The order of the low levels of LiH₃⁴⁺ (triangle with a long tail, R = 1.5 bohr)

Two electrons move in the continuum around fixed nuclei: H(1), H(2) and H(3) form an equilateral triangle of side R, and Li is a distance 2R beyond H(3), on the line from the triangle's centre, where R = 1.5. In atomic units Ĥ = h₁ + h₂ + 1/r₁₂, with h = −∇²/2 − 1/r_H(1) − 1/r_H(2) − 1/r_H(3) − 3/r_Li. Energies omit the nuclear repulsion, 3·1/1.5 + 3/3 + 2·3/4.364 ≈ 4.375. The point group is C2v, with H(1) at (0, 0.75, −2.37), H(2) at (0, −0.75, −2.37), H(3) at (0, 0, −1.07) and Li at (0, 0, 1.93). Levels are numbered 1¹A₁, 2¹A₁, … in each sector. How much of their order can be proved?

Bounds are rounded outwards (lower ones down, upper ones up). Gaps come from the printed numbers.

The states of h below −0.93 are counted by the eigenvalues above 1 of its Birman–Schwinger kernel. Expanding that in 2024 Sturmians, with a bound on the rest, shows that eigenvalue number 24 is at most 0.994, so there are only 23: 11×a₁ + 5×b₂ + 5×b₁ + 2×a₂. Gaussian orbitals |i⟩ approximate those, and 3×a₁ + 2×b₂ + b₁ more allow for correlation. Bounds on their residuals prove h ≥ Σ eᵢ|i⟩⟨i| − 0.93(1 − P), where P projects on all 29. These are the main ones used below, with their radius about the centre of charge, their mean inverse distance from each kind of centre (which shows where they sit) and their e:

orbital | √⟨r²⟩ | ⟨1/r_H(1)⟩ | ⟨1/r_H(3)⟩ | ⟨1/r_Li⟩ | e
1a₁ | 2.01 | 0.23 | 0.33 | 3.00 | −5.296
2a₁ | 2.03 | 0.87 | 1.10 | 0.29 | −2.864
3a₁ | 1.96 | 0.54 | 0.62 | 0.56 | −2.226
1b₂ | 2.38 | 0.44 | 0.47 | 0.54 | −1.954
1b₁ | 2.4 | 0.26 | 0.37 | 0.70 | −1.922
2b₂ | 2.6 | 0.60 | 0.49 | 0.48 | −1.834
4a₁ | 3.0 | 0.30 | 0.42 | 0.69 | −1.759
5a₁ | 2.7 | 0.45 | 0.63 | 0.60 | −1.741
2b₁ | 2.6 | 0.47 | 0.54 | 0.36 | −1.637

Without repulsion a configuration has its bare energy, the sum of its e. A state with an electron outside P is only known to lie above −5.296 − 0.93 = −6.226, a ceiling on every bound from these orbitals. Bazley's projection restores part of the repulsion: by Cauchy–Schwarz, 1/r₁₂ is at least the operator that is (Q r₁₂ Q)⁻¹ on a set Q of configurations and 0 elsewhere, so that replacement lowers every level. Here Q holds all 841 products, and the true Ĥ in the same space gives upper bounds (32 s). Each gap is relative to the level's distance below the one-electron ion at −5.293.

level | leading configuration (uncertified) | its bare energy | lower | upper | gap
1¹A₁ | (1a₁)² 96% | −5.296 − 5.296 = −10.592 | −9.025 | −8.853 | 4.8%
1³A₁ | 1a₁ 2a₁ 99% | −5.296 − 2.864 = −8.160 | −7.877 | −7.867 | 0.39%
2¹A₁ | 1a₁ 2a₁ 98% | −5.296 − 2.864 = −8.160 | −7.876 | −7.866 | 0.39%
2³A₁ | 1a₁ 3a₁ 88% | −5.296 − 2.226 = −7.522 | −7.102 | −7.088 | 0.78%
3¹A₁ | 1a₁ 3a₁ 82% | −5.296 − 2.226 = −7.522 | −7.085 | −7.064 | 1.2%
1¹B₂ | 1a₁ 1b₂ 55% | −5.296 − 1.954 = −7.250 | −6.940 | −6.928 | 0.73%
1³B₂ | 1a₁ 1b₂ 56% | −5.296 − 1.954 = −7.250 | −6.940 | −6.928 | 0.73%
1³B₁ | 1a₁ 1b₁ 49% | −5.296 − 1.922 = −7.218 | −6.739 | −6.730 | 0.63%
1¹B₁ | 1a₁ 2b₁ 56% | −5.296 − 1.637 = −6.933 | −6.733 | −6.723 | 0.70%
3³A₁ | 1a₁ 4a₁ 53% | −5.296 − 1.759 = −7.055 | −6.632 | −6.611 | 1.6%
2³B₂ | 1a₁ 2b₂ 48% | −5.296 − 1.834 = −7.130 | −6.599 | −6.578 | 1.6%
4¹A₁ | 1a₁ 4a₁ 35% | −5.296 − 1.759 = −7.055 | −6.597 | −6.561 | 2.8%
2¹B₂ | 1a₁ 2b₂ 42% | −5.296 − 1.834 = −7.130 | −6.572 | −6.541 | 2.5%
2³B₁ | 1a₁ 2b₁ 43% | −5.296 − 1.637 = −6.933 | −6.530 | −6.511 | 1.6%
2¹B₁ | 1a₁ 1b₁ 45% | −5.296 − 1.922 = −7.218 | −6.502 | −6.472 | 2.5%
4³A₁ | 1a₁ 5a₁ 49% | −5.296 − 1.741 = −7.037 | −6.463 | −6.441 | 1.9%
5¹A₁ | 1a₁ 5a₁ 42% | −5.296 − 1.741 = −7.037 | −6.420 | −6.381 | 3.6%

The same calculation puts every other level at −6.368 or above, so exactly 9·1 + 8·3 = 33 states lie lower, counting each level's spin and spatial degeneracy. The proved order is 1¹A₁ < {1³A₁, 2¹A₁} < 2³A₁ < 3¹A₁ < {1¹B₂, 1³B₂} < {1³B₁, 1¹B₁} < 3³A₁ < {2³B₂, 4¹A₁, 2¹B₂} < 2³B₁ < 2¹B₁ < 4³A₁ < 5¹A₁, with chains of overlapping enclosures in braces. Within braces, 2³B₂ lies below 2¹B₂. Repulsion puts 1¹B₁ below 3³A₁, although 1a₁ 2b₁ starts 0.122 above 1a₁ 4a₁.

Separate Temple–Lehmann bounds with correlated Gaussians narrow 1¹A₁ to [−8.8682073, −8.8681889], 1³A₁ to [−7.8676823, −7.8676406], 2¹A₁ to [−7.86657, −7.86641] and 1³B₂ to [−6.929441, −6.929194]. That sharpens the order to 1¹A₁ < 1³A₁ < 2¹A₁ < 2³A₁ < 3¹A₁ < {1¹B₂, 1³B₂} < {1³B₁, 1¹B₁} < 3³A₁ < {2³B₂, 4¹A₁, 2¹B₂} < 2³B₁ < 2¹B₁ < 4³A₁ < 5¹A₁. Within braces, 2³B₂ lies below 2¹B₂.

Where one configuration makes up at least half of both a triplet and a singlet of the same symmetry, the best of these enclosures test Hund's rule. The means are those of the pure configuration in each spin:

configuration | levels | ⟨r₁₂⟩ | ⟨1/r₁₂⟩ | singlet − triplet | lower level
1a₁ 2a₁ | 1³A₁, 2¹A₁ | 3.67, 3.67 | 0.292, 0.295 | [0.0010706, 0.0012723] | triplet
1a₁ 3a₁ | 2³A₁, 3¹A₁ | 2.69, 2.65 | 0.491, 0.559 | [0.003, 0.038] | triplet
1a₁ 1b₂ | 1³B₂, 1¹B₂ | 2.69, 2.64 | 0.499, 0.553 | [−0.010806, 0.001441] | undecided